The best order of 6 unequal ions on a ring

6 classical particles move on a circle of radius 1: 2 of kind A (charge q = 1), 1 of kind B (charge q = 2), 1 of kind C (charge q = 4), 1 of kind D (charge q = 6) and 1 of kind E (charge q = 9). A pair at chord distance r adds qq′/r. Find the order in the ground state, and enclose its energy E₀.

Bounds, including the cost of other orders, are rounded outwards (lower ones down, upper ones up), and the closest rival's energy down and its slack up. Percentages come from the printed bounds.

Clusters first. Each pair is best off diametrically opposite, which gives AA 1 × 0.5, AB 2 × 1, AC 2 × 2, AD 2 × 3, AE 2 × 4.5, BC 1 × 4, BD 1 × 6, BE 1 × 9, CD 1 × 12, CE 1 × 18, DE 1 × 27. So E₀ ≥ 97.5. The sum of a triple's three such pair energies has the minimum (certified as below) AAB 2.859 (×1), AAC 5.032 (×1), AAD 7.158 (×1), AAE 10.305 (×1), ABC 7.859 (×2), ABD 11.073 (×2), ABE 15.824 (×2), ACD 18.665 (×2), ACE 26.573 (×2), ADE 37.140 (×2), BCD 24.912 (×1), BCE 34.671 (×1), BDE 46.755 (×1), CDE 65.133 (×1). Each pair lies in 4 triples, and dividing the total by 4 gives E₀ ≥ 107.77. The 15 clusters of 4, divided by 6, give 116.08. The 6 clusters of 5, divided by 4, give 123.41.

In a fixed cyclic order a pair's angle θ stays between 0 and 2π, and with r = 2 sin(θ/2) its energy has a second derivative of at least (1/8)qq′. Under shifts δ with Σqδ = 0, the pairs' Taylor terms ½ × (1/8)qq′(δ − δ′)² add up to (23/16)Σqδ², as Σq = 23. So trial angles with net torques G (per radian) bound their whole order by E ≥ E_trial − Σ (4/23)G²/q. Take ACADBE at 0, 47.7, 94.2, 149, 215.1, 293.1 degrees. For each later particle, a row gives the distance, the pair energy and the torque on that particle, each calculated from the angles.
A₁ | 0.809, 4.94629, 5.594 | 1.465, 0.68255, 0.317 | 1.927, 3.11323, 0.432 | 1.907, 1.04882, −0.166 | 1.102, 8.16387, −6.179
C₂ | 0.789, 5.06658, 5.896 | 1.547, 15.51817, 6.362 | 1.988, 4.0243, 0.222 | 1.683, 21.3901, −6.866
A₃ | 0.92, 6.51891, 6.288 | 1.74, 1.14952, 0.326 | 1.973, 4.56191, −0.38
D₄ | 1.091, 11.00169, 8.454 | 1.903, 28.38144, 4.597
B₅ | 1.259, 14.30114, 8.83
particle | G | slack
A₁ | 0.002 | 7.0×10⁻⁷
C₂ | −0.02 | 1.7×10⁻⁵
A₃ | −0.021 | 7.7×10⁻⁵
D₄ | 0.031 | 2.8×10⁻⁵
B₅ | 0.006 | 3.1×10⁻⁶
E₆ | 0.002 | 7.7×10⁻⁸
The rows' pair energies sum to 17.95476 + 45.99915 + 12.23034 + 39.38313 + 14.30114. The minimum for ACADBE is therefore in [129.86839, 129.86853].

trial for ACADBE | lower | upper | gap/E₀
equal spacing | 121 | 134 | 10%
equilibrium rounded to 5° | 129.56 | 129.91 | 0.27%
equilibrium rounded to 1° | 129.859 | 129.870 | 0.0085%
equilibrium rounded to 0.1° | 129.86839 | 129.86853 | 0.00011%
Measured from the final upper bound, the cluster bounds leave 25%, 17%, 11% and 5.0%.

The closest rival, ACBDAE, taken at 0, 47.6, 102.5, 166.7, 224.5, 293.1, has the torques −0.02, 0.031, −0.031, 0.005, 0.003, 0.012, so it can't go below its energy less its slack, 129.87792 − 0.00020 = 129.87772. Certifying all 30 orders (up to rotation and reflection) at their equilibria, in interval arithmetic, took 0.06 s. The table has the lowest 14 and the highest two.
rank | order | spacings, each to the nearest degree | E, at least
1 | ACADBE | 48, 46, 55, 66, 78, 67 | 129.868499
2 | ACBDAE | 48, 55, 64, 58, 69, 67 | 129.87790
3 | ACBEAD | 46, 56, 77, 69, 58, 55 | 129.9006
4 | ABDCAE | 36, 64, 79, 48, 67, 66 | 129.9180
5 | ABEACD | 36, 76, 67, 48, 79, 54 | 129.9620
6 | AADCBE | 29, 54, 79, 56, 77, 65 | 129.979
7 | ABCDAE | 36, 54, 79, 58, 69, 65 | 130.008
8 | ABDACE | 36, 64, 55, 47, 92, 66 | 130.041
9 | AACDBE | 28, 45, 78, 66, 78, 65 | 130.064
10 | AADBCE | 29, 54, 64, 56, 92, 65 | 130.085
11 | ABECAD | 36, 76, 92, 47, 55, 54 | 130.088
12 | ABEADC | 35, 75, 69, 58, 78, 45 | 130.093
13 | ABCEAD | 35, 54, 92, 69, 58, 53 | 130.195
14 | ABDAEC | 34, 63, 58, 69, 92, 45 | 130.231
29 | AABCED | 26, 33, 53, 92, 104, 52 | 130.91
30 | AABDEC | 26, 33, 63, 105, 91, 43 | 130.97
The first equilibrium's energy is at most 129.868500. So 129.868499 ≤ E₀ ≤ 129.868500, and the ground state is ACADBE. Any inequivalent order costs at least 0.0094 more, about 0.0072% of E₀.